Ising model on the hcp lattice, with J₁, J₁′, J₃, J₄ and J₄′

The infinite hcp lattice consists of the integer points (x, y, z) with x − y ≡ 0 mod 3 for even z and x − y ≡ 1 mod 3 for odd z, with metric R² = x² + xy + y² + 2z². Each site has a spin σ = ±1, and H = Σ J σᵢσⱼ, counting each pair once, with couplings labelled by symmetry class.

class | R² | example | pairs per site
1 | 3 | (0,0,0) to (1,1,0), Δz = 0 | 3
1′ | 3 | (0,0,0) to (1,0,1), Δz = ±1 | 3
3 | 8 | (0,0,0) to (0,0,2) | 1
4 | 9 | (0,0,0) to (2,1,1), Δz = ±1 | 6
4′ | 9 | (0,0,0) to (3,0,0), Δz = 0 | 3

Bound the ground-state energy per site, E₀, for (J₁, J₁′, J₃, J₄, J₄′) = (−3, −3, −1, 1, 1), (−3, 2, 2, −1, 2), (3, 2, 1, 1, −1) and (4, 3, 1, −1, 2).

With spatial averages C = ⟨σᵢσⱼ⟩, the energy per site is E = 3J₁C₁ + 3J₁′C₁′ + J₃C₃ + 6J₄C₄ + 3J₄′C₄′. An inequality that holds in every state of a small cluster can be averaged over all the cluster's symmetry images. That makes it a linear constraint on these moments in any configuration, periodic or not. Below, a, b, c, … are the values on a cluster's sites, in order, and brackets give the classes of their pairs. Each step adds a constraint that the last optimum violates, and minimizes E again. The steps were picked from a wider search, with the final certificate known.

For (−3, −3, −1, 1, 1), E = −9C₁ − 9C₁′ − C₃ + 6C₄ + 3C₄′. Term by term, E ≥ −28 at the moments (C₁, C₁′, C₃, C₄, C₄′) = (1, 1, 1, −1, −1).
On the triangle a (0,0,0), b (1,1,0), c (0,−1,1) [ab in class 1; ac in 1′; bc in 4], ⟨(b+c−a)²⟩ = 3 − 2C₁ − 2C₁′ + 2C₄ ≥ 1, as the sum is odd, so L₁ = 1 − C₁ − C₁′ + C₄ ≥ 0. It was −2 at the last optimum; now linear programming gives E ≥ −16 at (1, 1, 1, 1, −1).
On the triangle a (0,0,0), b (3,0,0), c (1,1,0) [ac, bc in 1; ab in 4′], (a+b−c)² ≥ 1 gives L₂ = 1 − 2C₁ + C₄′ ≥ 0. It was −2; now E ≥ −13 at (0, 1, 1, 0, −1).
On (0,0,0), (1,1,0), (1,0,1) [ab in 1; ac, bc in 1′], (a+b−c)² ≥ 1 gives L₃ = 1 + C₁ − 2C₁′ ≥ 0. It was −1; now E ≥ −23/2 at (0, 1/2, 1, −1/2, −1).
On (0,0,0), (3,0,0), (0,3,0) [all pairs in class 4′], (a+b+c)² ≥ 1 gives L₄ = 1 + 3C₄′ ≥ 0. It was −2; now E ≥ −11 at (1/3, 2/3, 1, 0, −1/3).
The certificate is E + 11 = 6L₁ + (9/4)L₂ + (3/2)L₃ + (1/4)L₄ + (1 − C₃), in which no term is negative. From above, a search of periodic cells suggests σ = −1 only where x − y ≡ 0, 1, 3, 4 mod 12 (8-site cell). Per cell 8 of 24, 4 of 24, 0 of 8, 24 of 48 and 16 of 24 pairs are antiparallel, which matches the optimum, so E₀ = −11.
Relative to the ordering energy (a uniformly random configuration’s energy minus this one’s), 11, the gap went 155%, 45%, 18%, 4.5%, 0, and dropping one constraint reopens it to 100% (L₁), 27% (L₂), 9.1% (L₃) or 4.5% (L₄). For general couplings the multipliers are 6J₄ on L₁, (−6J₁ − 3J₁′ − 18J₄)/4 on L₂, (−3J₁′ − 6J₄)/2 on L₃, (2J₁ + J₁′ + 6J₄ + 4J₄′)/4 on L₄ and −J₃ on (1 − C₃). Varying J₄′ alone, the proof holds for J₄′ ≥ 3/4. Below 3/4 the structure is beaten by σ = +1 everywhere, with moments (1, 1, 1, 1, 1).

For (−3, 2, 2, −1, 2), E = −9C₁ + 6C₁′ + 2C₃ − 6C₄ + 6C₄′. With L₁ to L₄, E ≥ −19 at (1/3, −1, −1, 1, −1/3).
On the sites of L₁, (a−b+c)² ≥ 1 gives L₅ = 1 − C₁ + C₁′ − C₄ ≥ 0. It was −4/3; now E ≥ −11 at (1/3, −1, −1, −1/3, −1/3).
On (0,0,0), (1,0,1), (0,0,2) [ab, bc in 1′; ac in 3], (a+b+c)² ≥ 1 gives L₆ = 1 + 2C₁′ + C₃ ≥ 0. It was −2, but (1/3, 0, −1, 2/3, −1/3) still reaches −11.
On (0,0,0), (2,1,1), (0,0,2) [ac in 3; ab, bc in 4], (a−b+c)² ≥ 1 gives L₇ = 1 + C₃ − 2C₄ ≥ 0. It was −4/3; now E ≥ −29/3 at (1/3, −1/3, −1/3, 1/3, −1/3).
On a (1,0,−1), b (1,1,0), c (2,2,0), d (0,3,0), e (1,0,1) [bc, bd, cd in 1; ab, be in 1′; ae in 3; ac, ad, ce, de in 4], ⟨(a+b−c−d+e)²⟩ = 5 − 2C₁ + 4C₁′ + 2C₃ − 8C₄ ≥ 1, so L₈ = 2 − C₁ + 2C₁′ + C₃ − 4C₄ ≥ 0. It was −2/3; now E ≥ −9 at (1/3, −1/2, 0, 1/6, −1/3).
The certificate is E + 9 = 3L₂ + L₄ + 2L₅ + L₆ + L₈. Take σ = −1 only where 2x − 2y − z ≡ 0, 1, 2, 7 mod 8 (8-site cell). Per cell 8 of 24, 18 of 24, 4 of 8, 20 of 48 and 16 of 24 pairs are antiparallel, which matches the optimum, so E₀ = −9.
Relative to the ordering energy, 9, the gap went 111%, 22%, 22%, 7.4%, 0, and dropping one constraint reopens it to 44% (L₂), 22% (L₄), 11% (L₅), 22% (L₆) or 7.4% (L₈). The simpler choice of σ = +1 only where x − y ≡ 0, 4 mod 9 (6-site cell) has moments (1/9, −1/3, 1, 5/9, −1/3), so the certificate's nonzero terms are L₂ = 4/9 and L₆ = 4/3, and it lies 3·(4/9) + 4/3 = 8/3 above the lower bound.

For (3, 2, 1, 1, −1), E = 9C₁ + 6C₁′ + C₃ + 6C₄ − 3C₄′. With L₁ to L₈, E ≥ −23 at (−1, −1, 1, −1, 1).
On (0,0,0), (1,1,0), (−1,2,0) [all pairs in class 1], (a+b+c)² ≥ 1 gives L₉ = 1 + 3C₁ ≥ 0. It was −2; now E ≥ −17 at (−1/3, −1, 1, −1, 1).
On (0,0,0), (−1,2,0), (2,1,1) [ab in 1; ac, bc in 4], (a+b+c)² ≥ 1 gives L₁₀ = 1 + C₁ + 2C₄ ≥ 0. It was −4/3; now E ≥ −13 at (−1/3, −1, 1, −1/3, 1).
On the sites of L₃, (a+b+c)² ≥ 1 gives L₁₁ = 1 + C₁ + 2C₁′ ≥ 0. It was −4/3; now E ≥ −31/3 at (−1/3, −1/3, −1/3, −1/3, 1).
On the sites of L₈, ⟨(a+b+c+d+e)²⟩ = 5 + 6C₁ + 4C₁′ + 2C₃ + 8C₄ ≥ 1, so L₁₂ = 2 + 3C₁ + 2C₁′ + C₃ + 4C₄ ≥ 0. It was −4/3; now E ≥ −9 at (−1/3, −1/3, 1, −1/3, 1).
On a (0,0,0), b (1,1,0), c (−1,2,0), d (0,3,0), e (1,0,1), f (0,2,1) [ab, ac, bc, bd, cd, ef in 1; ae, be, bf, cf, df in 1′; af, ce in a further class 2, with R² = 6; de in 4; ad in 4′], ⟨(b+c+2d+e+f−a)²⟩ = 9 + 8C₁ + 8C₁′ + 4C₄ − 4C₄′ ≥ 1, so L₁₃ = 2 + 2C₁ + 2C₁′ + C₄ − C₄′ ≥ 0. It was −2/3; now E ≥ −23/3 at (−1/3, −1/6, −2/3, 0, 1).
The certificate is E + 23/3 = (2/3)L₉ + L₁₂ + 2L₁₃ + (1 − C₄′). Take σ = −1 only where 2x − z ≡ 0, 3, 5 mod 6 (6-site cell). Per cell 12 of 18, 10 of 18, 4 of 6, 20 of 36 and 0 of 18 pairs are antiparallel, and the moments are (−1/3, −1/9, −1/3, −1/9, 1), so E₀ = −23/3.
Relative to the ordering energy, 23/3, the gap went 200%, 122%, 70%, 35%, 17%, 0, and dropping one constraint reopens it to 9.9% (L₉), 17% (L₁₂) or 17% (L₁₃). The simpler choice of σ = −1 only where x + y ≡ 0 mod 2 (4-site cell, B19 order) has moments (−1/3, −1/3, 1, −1/3, −1/3), so the certificate's nonzero terms are L₁₃ = 2/3 and 1 − C₄′ = 4/3, and it lies 2·(2/3) + 4/3 = 8/3 above the lower bound.

For (4, 3, 1, −1, 2), E = 12C₁ + 9C₁′ + C₃ − 6C₄ + 6C₄′. With L₁ to L₁₃, E ≥ −12 at (−1/3, −1/3, 1, 2/3, −1/3).
On a (1,0,−1), b (2,−1,0), c (0,0,0), d (3,0,0), e (1,1,0), f (−1,2,0), g (2,2,0), k (0,3,0), l (1,0,1), add these lines, whose means follow the arrows:
  5(bc + be + ce + gk) + 2(bd + cf + de + dg + ef + fk) − (eg + ek) → 30C₁
  3(ab + ac + ae + bl + cl + el) → 18C₁′
  3al → 3C₃
  −3(ag + ak + gl + kl) → −12C₄
  2(bf + cd + dk + fg) − (bg + ck) → 6C₄′
  2df − (bk + cg) → 0, in a further class 6, with R² = 12
Over 2⁹ states the least sum is −15, so L₁₄ = 5 + 10C₁ + 6C₁′ + C₃ − 4C₄ + 2C₄′ ≥ 0. It was −8/3; now E ≥ −80/9 at (−1/27, −13/27, 1, 14/27, −1/3).
On a (2,−1,0), b (0,0,0), c (3,0,0), d (1,1,0), e (−1,2,0), f (2,2,0), g (0,3,0), k (3,−1,1), l (1,0,1), m (−1,1,1), o (2,1,1), p (0,2,1), r (1,3,1), add:
  12(ab + ac + be + cf + eg + fg) + 6(ad + bd + cd + de + df + dg) + 4(kl + ko + lm + lo + lp + mp + op + or + pr) → 144C₁
  12(dl + do + dp) + 6(al + bl + co + ep + fo + gp) + 4(ak + bm + ck + em + fr + gr) → 96C₁′
  −6(am + ap + bk + bo + cp + cr + eo + er + fk + fl + gl + gm) → −72C₄
  9(ae + af + bc + bg + cg + ef) + 4(kp + lr + mo) → 66C₄′
  4(dk + dm + dr) − 2(ao + bp + cl + el + fp + go) → 0, in class 2
  6(ag + bf + ce) − 6(km + kr + mr) → 0, in class 6
Over 2¹³ states the least sum is −102, so L₁₅ = 17 + 24C₁ + 16C₁′ − 12C₄ + 11C₄′ ≥ 0. It was −40/27; now E ≥ −700/81 at (−1/27, −13/27, 41/81, 32/81, −1/3).
On the triangular bipyramid a (1,0,−1), b (2,−1,0), c (0,0,0), d (1,1,0), e (1,0,1) [bc, bd, cd in 1; ab, ac, ad, be, ce, de in 1′; ae in 3], ⟨(a+b+c+d+e)²⟩ = 5 + 6C₁ + 12C₁′ + 2C₃ ≥ 1, so L₁₆ = 2 + 3C₁ + 6C₁′ + C₃ ≥ 0. It was −40/81; now E ≥ −350/41 at (−3/41, −47/123, 21/41, 56/123, −1/3).
On a cluster of 14 sites, optimized weights (not listed), checked on all 2¹⁴ states, give L₁₇ = 28 + 30C₁ + 28C₁′ + C₃ − 24C₄ + 17C₄′ ≥ 0. It was −40/41; now E ≥ −430/51 at (−19/153, −19/51, 31/51, 56/153, −1/3).
The certificate is E + 430/51 = (77/102)L₄ + (25/34)L₁₄ + (2/51)L₁₅ + (8/51)L₁₆ + (11/102)L₁₇. Take σ = −1 only where 4x − y ≡ 0, 1, 7, 9, 12, 16 mod 18 (12-site cell). Per cell 20 of 36, 24 of 36, 0 of 12, 20 of 72 and 24 of 36 pairs are antiparallel, and the moments are (−1/9, −1/3, 1, 4/9, −1/3), so −430/51 ≤ E₀ ≤ −8. The gap, (25/34)·(4/9) + (8/51)·(2/3) = 22/51, comes from L₁₄ = 4/9 and L₁₆ = 2/3. The search did not close it.
Relative to the ordering energy, 8, the gap went 50%, 11%, 8.0%, 6.7%, 5.4%, and dropping one constraint widens it to 23% (L₄), 14% (L₁₄), 5.8% (L₁₅), 6.5% (L₁₆) or 6.7% (L₁₇). The simpler choice of σ = −1 only where 2x + 2y + z ≡ 0, 1 mod 4 (4-site cell) has moments (−1/3, 0, −1, 0, −1/3), so the certificate's nonzero terms are L₁₅ = 16/3 and L₁₇ = 34/3, and it lies (2/51)·(16/3) + (11/102)·(34/3) = 73/51 above the lower bound.

The searches whose results were kept took 2 s.